Quantum Max Cut on a graph with 12 vertices and 17 edges

On 12 qubits, hᵢⱼ = (1 − SWAPᵢⱼ)/2 projects on a singlet. Bound the top eigenvalue λ of Σ hᵢⱼ over the 17 edges 1–2, 1–12, 2–3, 2–6, 3–4, 4–5, 4–9, 5–6, 6–7, 7–8, 7–11, 8–9, 8–11, 9–10, 10–11, 10–12, 11–12.

Bounds are rounded outwards (lower ones down, upper ones up). Percentages come from the printed bounds, and the share of λ that the matching achieves is rounded down.

Any state's score bounds λ from below. A maximum cut, {1,3,4,6,8,10,11} | {2,5,7,9,12}, misses 3–4, 8–11, 10–11, and scores 14/2 as a product state. Singlets on the matching 1–12, 2–3, 4–5, 6–7, 8–11, 9–10 leave 1/4 on the other edges, and score 6 + 11/4 = 8.75.

From above, a star of d edges has Σh ≤ (d+1)/2, so the positive parts of 2⟨h⟩ − 1 form a fractional matching. Its dual, yᵢ + yⱼ ≥ 1 with y = 1/2 on every vertex, gives λ ≤ (17 + 6)/2 = 11.5.

Squares of Hermitian operators are nonnegative, and expand by h² = h and {hᵢⱼ, hᵢₖ} = (hᵢⱼ + hᵢₖ − hⱼₖ)/2.
  (5 − 2h₁,₂ − 4h₁,₁₂)² = 25 − 12h₁,₂ − 20h₁,₁₂ − 4h₂,₁₂, weight 4
  (3 − (h₁,₂ + h₂,₆) − 2h₂,₃)² = 9 − 3.5(h₁,₂ + h₂,₆) − 6h₂,₃ − (h₁,₃ + h₃,₆) − 0.5h₁,₆, weight 10
  (3 − 2(h₂,₃ + h₃,₄))² = 9 − 6(h₂,₃ + h₃,₄) − 2h₂,₄, weight 3
  (4 − 2h₃,₄ − 3h₄,₅ − h₄,₉)² = 16 − 8h₃,₄ − 10.5h₄,₅ − 4.5h₄,₉ − 3h₃,₅ − h₃,₉ − 1.5h₅,₉, weight 8
  (7 − 2h₂,₆ − 4(h₅,₆ + h₆,₇))² = 49 − 16h₂,₆ − 28(h₅,₆ + h₆,₇) − 4(h₂,₅ + h₂,₇) − 8h₅,₇, weight 3
  (7 − 2h₄,₉ − 4(h₈,₉ + h₉,₁₀))² = 49 − 16h₄,₉ − 28(h₈,₉ + h₉,₁₀) − 4(h₄,₈ + h₄,₁₀) − 8h₈,₁₀, weight 3
  (3 − 2(h₇,₈ + h₇,₁₁ + h₈,₁₁))² = 9 − 6(h₇,₈ + h₇,₁₁ + h₈,₁₁), weight 14
  (3 − 2(h₁₀,₁₁ + h₁₀,₁₂ + h₁₁,₁₂))² = 9 − 6(h₁₀,₁₁ + h₁₀,₁₂ + h₁₁,₁₂), weight 14
The weighted sum is ≥ 0, with constant 4×25 + 10×9 + 3×9 + 8×16 + 3×49 + 3×49 + 14×9 + 14×9 = 891. Dropping non-edges, each coefficient of −h should reach 84:
  1–2: 4×12 + 10×3.5 = 83, short by 1
  1–12: 4×20 = 80, short by 4
  2–3: 10×6 + 3×6 = 78, short by 6
  2–6: 10×3.5 + 3×16 = 83, short by 1
  3–4: 3×6 + 8×8 = 82, short by 2
  4–5: 8×10.5 = 84
  4–9: 8×4.5 + 3×16 = 84
  5–6: 3×28 = 84
  6–7: 3×28 = 84
  7–8: 14×6 = 84
  7–11: 14×6 = 84
  8–9: 3×28 = 84
  8–11: 14×6 = 84
  9–10: 3×28 = 84
  10–11: 14×6 = 84
  10–12: 14×6 = 84
  11–12: 14×6 = 84
Since h ≤ 1, λ ≤ (891 + 14)/84 < 10.7739.

Diagonalization certifies 9.8821 ≤ λ ≤ 9.8822. Measured from the lower end, the stars are 16% off and these squares 9.0%. At level k of a hierarchy, a semidefinite program finds the best sum of squares of degree-k polynomials in Paulis or swaps:
  Pauli level 1 (66 moments): λ ≤ 13.9901, 42% off
  swap level 1 (1551 moments, 1 s): λ ≤ 10.2000, 3.2% off
  Pauli level 2 (1551 moments, 2 s): λ ≤ 9.9991, 1.2% off

Uncertified ⟨h⟩ at swap level 1 (in brackets, the top eigenstate): 0.61 (0.55) on 1–2, 0.81 (0.88) on 1–12, 0.76 (0.83) on 2–3, 0.48 (0.39) on 2–6, 0.58 (0.44) on 3–4, 0.72 (0.78) on 4–5, 0.57 (0.55) on 4–9, 0.59 (0.54) on 5–6, 0.77 (0.84) on 6–7, 0.50 (0.47) on 7–8, 0.41 (0.26) on 7–11, 0.66 (0.66) on 8–9, 0.56 (0.63) on 8–11, 0.69 (0.69) on 9–10, 0.63 (0.73) on 10–11, 0.38 (0.22) on 10–12, 0.46 (0.42) on 11–12. The relaxation puts 4.036 on the 10 pairs within {7…11}, where a total spin ≥ 1/2 allows (5 − 1)(5 + 3)/8 = 4. That constraint alone gives 10.1975, closing 1% of the gap. Summed before rounding, the relaxation puts 3.139 on 2–3, 2–6, 3–4, 4–5, 5–6, whose top eigenvalue is ≈ 3.118. That constraint alone gives 10.1983, closing 1% of the gap.

By the printed squares alone, the matching achieves 8.75/10.7739 ≥ 81.2% of λ.